The mixture A₃B₂C in a two-dimensional trap, with Gaussian forces

Three bosons A of mass 4, two bosons B of mass 1 and one particle C of mass 1 move in ℝ², each with p²/2m + ½mx² (ħ = ω = 1). A pair at distance r has V = exp(−r²) for AA, V = 2 exp(−r²) for AB, V = −exp(−r²) for AC, V = 2 exp(−r²) for BB and V = 2 exp(−r²) for BC. E is the ground-state energy.

Bounds, including those on the pairs' levels, are rounded outwards (lower ones down, upper ones up). The gap and percentages come from the printed numbers.

The total mass is 12 + 2 + 1 = 15. Post's identity makes H − 1 a sum of pair terms ½wp² + ½kr² + V, with k = mm′/15 and w = (m + m′)²/(15mm′). Bazley's projection certifies their levels.
pair | number | k | w | √(wk) | first order | level ≥
AA | 3 | 16/15 | 4/15 | 0.5333 | 0.5333 + 0.6667 | 1.1403
AB | 6 | 4/15 | 5/12 | 0.3333 | 0.3333 + 0.8889 | 0.8277
AC | 3 | 4/15 | 5/12 | 0.3333 | 0.3333 − 0.4444 | −0.2035
BB | 1 | 1/15 | 4/15 | 0.1333 | 0.1333 + 0.6667 | 0.3375
BC | 2 | 1/15 | 4/15 | 0.1333 | 0.1333 + 0.6667 | 0.3375
So E ≥ 1 + 3 × 1.1403 + 6 × 0.8277 − 3 × 0.2035 + 0.3375 + 2 × 0.3375 = 9.7891.

The internal kinetic energy of A₃ and B₂ can be reshared, since any normalized mix of pᵢ − P/N, pⱼ − P′/N′ and two species' relative momentum is conjugate to r, with P and P′ their total momenta. A share s from N bosons of total mass M gives like pairs w = 4s/M, and n unlike pairs √w = Σ√(s(N − 1)²/Mn) + √((M + M′)²/15MM′n). A gives 0.47 (was 4/5) to AA, 0.16 (was 2/15) to AB and 0.37 (was 1/15) to AC; B gives 0.71 (was 4/5) to AB, 0.19 (was 2/15) to BB and 0.1 (was 1/15) to BC (0.50 s to optimize).
pair | w, rounded down | √(wk) | first order | level ≥
AA | 0.47 × 1/3 ≥ 0.15666 | 0.4088 | 0.4088 + 0.7229 | 1.0639
AB | [√(0.16 × 1/18) + √(0.71 × 1/12) + √(49/540)]² ≥ 0.40800 | 0.3298 | 0.3298 + 0.8941 | 0.8248
AC | [√(0.37 × 1/9) + √(169/540)]² ≥ 0.58093 | 0.3936 | 0.3936 − 0.4039 | −0.0920
BB | 0.19 × 2 ≥ 0.38000 | 0.1592 | 0.1592 + 0.5904 | 0.3657
BC | [√(0.1 × 1/4) + √(3/20)]² ≥ 0.29747 | 0.1408 | 0.1408 + 0.6426 | 0.3458
Now E ≥ 1 + 3 × 1.0639 + 6 × 0.8248 − 3 × 0.0920 + 0.3657 + 2 × 0.3458 = 9.9218.

From above take exp(−½Σar²), with a = 0.72 for AA, 0.11 for AB, 0.49 for AC, 0.0049 for BB and −0.028 for BC. A pair has ⟨r²⟩ = R and ⟨exp(−r²)⟩ = (1 + R)^(−1), where R is its resistance in a network of conductances a. Modes within A have stiffness 3 × 0.72 + 2 × 0.11 + 1 × 0.49 = 2.87 and within B have stiffness 3 × 0.11 + 2 × 0.0049 − 1 × 0.028 = 0.3118. Energies are rounded up.
pair | R | (1/2)a(1/m + 1/m′) | (1/2)kR | ⟨V⟩ | all such pairs
AA | 2/2.87 ≈ 0.6969 | 0.1800 | 0.3717 | 0.5894 | 3.4233
AB | (2/3)/2.87 + (1/2)/0.3118 + 1/0.6018 ≈ 3.498 | 0.0688 | 0.4664 | 0.4447 | 5.8794
AC | (2/3)/2.87 + 1/1.4088 ≈ 0.9421 | 0.3063 | 0.1257 | −0.5149 | −0.2487
BB | 2/0.3118 ≈ 6.4144 | 0.0049 | 0.2139 | 0.2698 | 0.4886
BC | (1/2)/0.3118 + 1/0.3995 ≈ 4.107 | −0.0280 | 0.1369 | 0.3917 | 1.0012
With the centre of mass, E ≤ 11.5438.

So 9.9218 ≤ E ≤ 11.5438. The gap 1.6220 is 23% of the trial state's Σ|⟨V⟩| = 7.03, and resharing closed 8% of Post's. Gaussians of the unrounded widths overshoot the reshared levels by totals of 0.0288 for AA, 0.8678 for AB, 0.0334 for AC, 0.1476 for BB and 0.4380 for BC, leaving 0.1064 for the trial state's extra kinetic energy and rounding. Repulsion wins, as E is above the free 6.

Changing only AB gives:
V for AB | A's share to AB | Post | reshared | upper
−2 exp(−r²) | 0.709 | −0.353 | 0.287 | 2.603
exp(−r²) | 0.11 | 8.814 | 8.958 | 10.076
4 exp(−r²) | 0.238 | 10.695 | 10.835 | 13.888